Can HeH₂³⁺ as a bent triatomic hold together at any size?

Nuclei 1–3, of charges 1, 2, 1, are fixed in the xy plane with R₁₂ = a, R₂₃ = 1.5a and an angle of 45° at 2, which the x axis bisects. An electron in ℝ³, at distances r₁, r₂, r₃ from them, has H = −½Δ − 1/r₁ − 2/r₂ − 1/r₃ in atomic units. Does its ground energy E(a), plus the nuclear repulsion, ever fall below He⁺'s −2? If the charges are multiplied by t, below which t* does some size fall under the scaled atom's −2t²?

Bounds are rounded outwards (lower ones down, upper ones up), with coefficients of −1/a² rounded up and sizes after "up to" rounded down. The gap comes from the printed bounds.

The point group is Cs, and no two sites are equivalent. The repulsion is u/a with u = 2/1 + 1/1.06 + 2/1.5, which with exact distances is between 4.27 and 4.28. So HeH₂³⁺ can be bound only where B = a(−2 − E) exceeds u.

Large a. For any vector field F, ‖∇ψ + Fψ‖² ≥ 0 shows that E is above the least value of W = potential + ½div F − ½F². Take F radial, of size Z(1 − r²/(0.5a)²), within 0.5a of each nucleus Z, and zero elsewhere. There the other charges Z′, at distances xa, attract by at most Φ/a + Gr/a², with Φ = Σ Z′/x and G = Σ Z′/(x(x − 0.5)). So W ≥ −Z²/2 − Φ/a − Gr/a² + (Z²r²/2 − 2Zr)/(0.5a)². Minimizing over r leaves −Z²/2 − Φ/a − (2 + 0.25G/Z)²/(0.5a²). Outside, W is harmonic, and it jumps up on leaving a sphere, so it is no lower. With exact distances and Φ and G rounded up, E is above the least of these:
site 1: Φ = 2/1 + 1/1.06 ≈ 2.95 and G = 2/(1×0.5) + 1/(1.06×0.562) ≈ 5.68, giving −0.5 − 2.95/a − 23.4/a²;
site 2: Φ = 1/1 + 1/1.5 ≈ 1.67 and G = 1/(1×0.5) + 1/(1.5×1) ≈ 2.67, giving −2 − 1.67/a − 10.9/a²;
site 3: Φ = 1/1.06 + 2/1.5 ≈ 2.28 and G = 1/(1.06×0.562) + 2/(1.5×1) ≈ 3.01, giving −0.5 − 2.28/a − 15.2/a².

Small a. E rises with a (Lieb–Simon) from the united atom's −8, so B ≤ u up to a = 4.27/6 ≥ 0.71. Birman–Schwinger floors carry that on. They keep 4 shells of Sturmians a site, and overstate the attraction by giving all later shells the next one's strength, 1/5:
E(0.71) ≥ −4.46 covers a ≤ 4.27/2.46, so up to 1.7.
E(1.7) ≥ −3.15 covers a ≤ 4.27/1.15, so up to 3.7.
E(3.7) ≥ −2.89 covers a ≤ 4.27/0.89, so up to 4.7.
From 4.7 on, the large-a formula gives B ≤ 4.0 ≤ 4.27. So no size of this HeH₂³⁺ is bound. With 1, 2 and 3 shells the steps only get to 1.7, 2.7 and 3.7. It takes 3 steps with 4 shells (50 ms) and 3 steps with 6 shells (0.1 s).

Charges times t, at size a/t, have t² times the energy and t³ times the repulsion, so t* = sup B/u. (Below it the cluster beats one atom and bare nuclei, though it may still break up in other ways.) The floors below use 12 shells, or where starred Neumann bracketing with a sphere around each nucleus. Between rows E rises, and a²E lies above its chord, being a minimum of functions linear in a. That gives a ceiling on B throughout the stretch from the row before. The last column, from Gaussians, is uncertified.
a | E ≥ | B ≤ | B ≤, throughout | B ≈
0.25 | −6.453 | 1.12 | 1.50 | 1.11
0.5 | −5.147 | 1.58 | 1.58 | 1.57
0.75 | −4.330 | 1.75 | 1.76 | 1.75
1 | −3.795 | 1.80 | 1.82 | 1.79
1.25 | −3.431 | 1.79 | 1.82 | 1.78
1.5 | −3.179 | 1.77 | 1.81 | 1.76
2 | −2.869 | 1.74 | 1.83 | 1.71
2.5 | −2.695 | 1.74 | 1.80 | 1.69
3 | −2.587 | 1.77 | 1.80 | 1.68
4 | −2.462 | 1.85 | 1.96 | 1.67
5 | −2.397 | 1.99 | 2.05 | 1.67
6 | −2.361 | 2.17 | 2.20 | 1.67
7.5 | −2.335 | 2.52 | 2.56 | 1.67
10 | −2.235* | 2.35 | 2.79 | 1.67
Beyond 10, the large-a formula gives B ≤ 2.76. At a = 1 a Sturmian trial function has E ≤ −3.786, so B reaches 1.78. The ceiling 2.79 comes from 7.5 ≤ a ≤ 10, where B is really about 1.67, so most of the slack there is in the floors. So 1.78/4.28 ≤ t* ≤ 2.79/4.27, or t* is in [0.415, 0.654], a gap of 58% of the lower end.